The mixture A₄BC in a two-dimensional trap, with Coulomb forces

Four bosons A of mass 4, one particle B of mass 1 and one particle C of mass 1 move in ℝ², each with p²/2m + ½mx² (ħ = ω = 1). A pair at distance r has V = 2.25/r for AA, V = 0.75/r for AB, V = 1.5/r for AC and V = 0.5/r for BC. E is the ground-state energy.

Bounds, including those on the pairs' levels, are rounded outwards (lower ones down, upper ones up). The gap and its percentage come from the printed numbers.

The total mass is 16 + 1 + 1 = 18. Post's identity makes H − 1 a sum of pair terms ½wp² + ½kr² + V, with k = mm′/18 and w = (m + m′)²/(18mm′). Bazley's projection certifies their levels.
pair | number | k | w | √(wk) | first order | level ≥
AA | 6 | 8/9 | 2/9 | 0.4444 | 0.4444 + 5.6399 | 2.8575
AB | 4 | 2/9 | 25/72 | 0.2778 | 0.2778 + 1.1890 | 0.9845
AC | 4 | 2/9 | 25/72 | 0.2778 | 0.2778 + 2.3780 | 1.4278
BC | 1 | 1/18 | 2/9 | 0.1111 | 0.1111 + 0.6267 | 0.4549
So E ≥ 1 + 6 × 2.8575 + 4 × 0.9845 + 4 × 1.4278 + 0.4549 = 28.2491.

The internal kinetic energy of A₄ can be reshared, since any normalized mix of pᵢ − P/N, pⱼ − P′/N′ and two species' relative momentum is conjugate to r, with P and P′ their total momenta. A share s from N bosons of total mass M gives like pairs w = 4s/M, and n unlike pairs √w = Σ√(s(N − 1)²/Mn) + √((M + M′)²/18MM′n). A gives 0.893 (was 8/9) to AA, 0.052 (was 1/18) to AB and 0.055 (was 1/18) to AC (0.64 s to optimize).
pair | w, rounded down | √(wk) | first order | level ≥
AA | 0.893 × 1/4 ≥ 0.22325 | 0.4455 | 0.4455 + 5.6334 | 2.8584
AB | [√(0.052 × 9/64) + √(289/1152)]² ≥ 0.34384 | 0.2764 | 0.2764 + 1.1919 | 0.9834
AC | [√(0.055 × 9/64) + √(289/1152)]² ≥ 0.34670 | 0.2776 | 0.2776 + 2.3789 | 1.4277
BC | 2/9 ≥ 0.22222 | 0.1111 | 0.1111 + 0.6267 | 0.4549
Now E ≥ 1 + 6 × 2.8584 + 4 × 0.9834 + 4 × 1.4277 + 0.4549 = 28.2497.

From above take exp(−½Σar²), with a = 0.15 for AA, 0.09 for AB, 0.053 for AC and 0.016 for BC. A pair has ⟨r²⟩ = R and ⟨1/r⟩ = √(π/R), where R is its resistance in a network of conductances a. Modes within A have stiffness 4 × 0.15 + 1 × 0.09 + 1 × 0.053 = 0.743. Energies are rounded up.
pair | R | (1/2)a(1/m + 1/m′) | (1/2)kR | ⟨V⟩ | all such pairs
AA | 2/0.743 ≈ 2.6918 | 0.0375 | 1.1964 | 2.4308 | 21.9882
AB | (3/4)/0.743 + 1/0.3749 ≈ 3.677 | 0.0563 | 0.4086 | 0.6933 | 4.6328
AC | (3/4)/0.743 + 1/0.22732 ≈ 5.4085 | 0.0332 | 0.6010 | 1.1433 | 7.1100
BC | 1/0.14943 ≈ 6.692 | 0.0160 | 0.1859 | 0.3426 | 0.5445
With the centre of mass, E ≤ 35.2755.

So 28.2497 ≤ E ≤ 35.2755. The gap 7.0258 is 32% of the trial state's Σ|⟨V⟩| = 22.3, and resharing gained little. Gaussians of the unrounded widths overshoot the reshared levels by totals of 4.8616 for AA, 0.6610 for AB, 1.3946 for AC and 0.0902 for BC, leaving 0.0184 for the trial state's extra kinetic energy and rounding.

Scaling every V gives:
V for AB | A's share to AB | Post | reshared | upper
0.15/r | 0.056 | 12.961 | 12.960 | 14.045
3/r | 0.055 | 63.217 | 63.218 | 86.294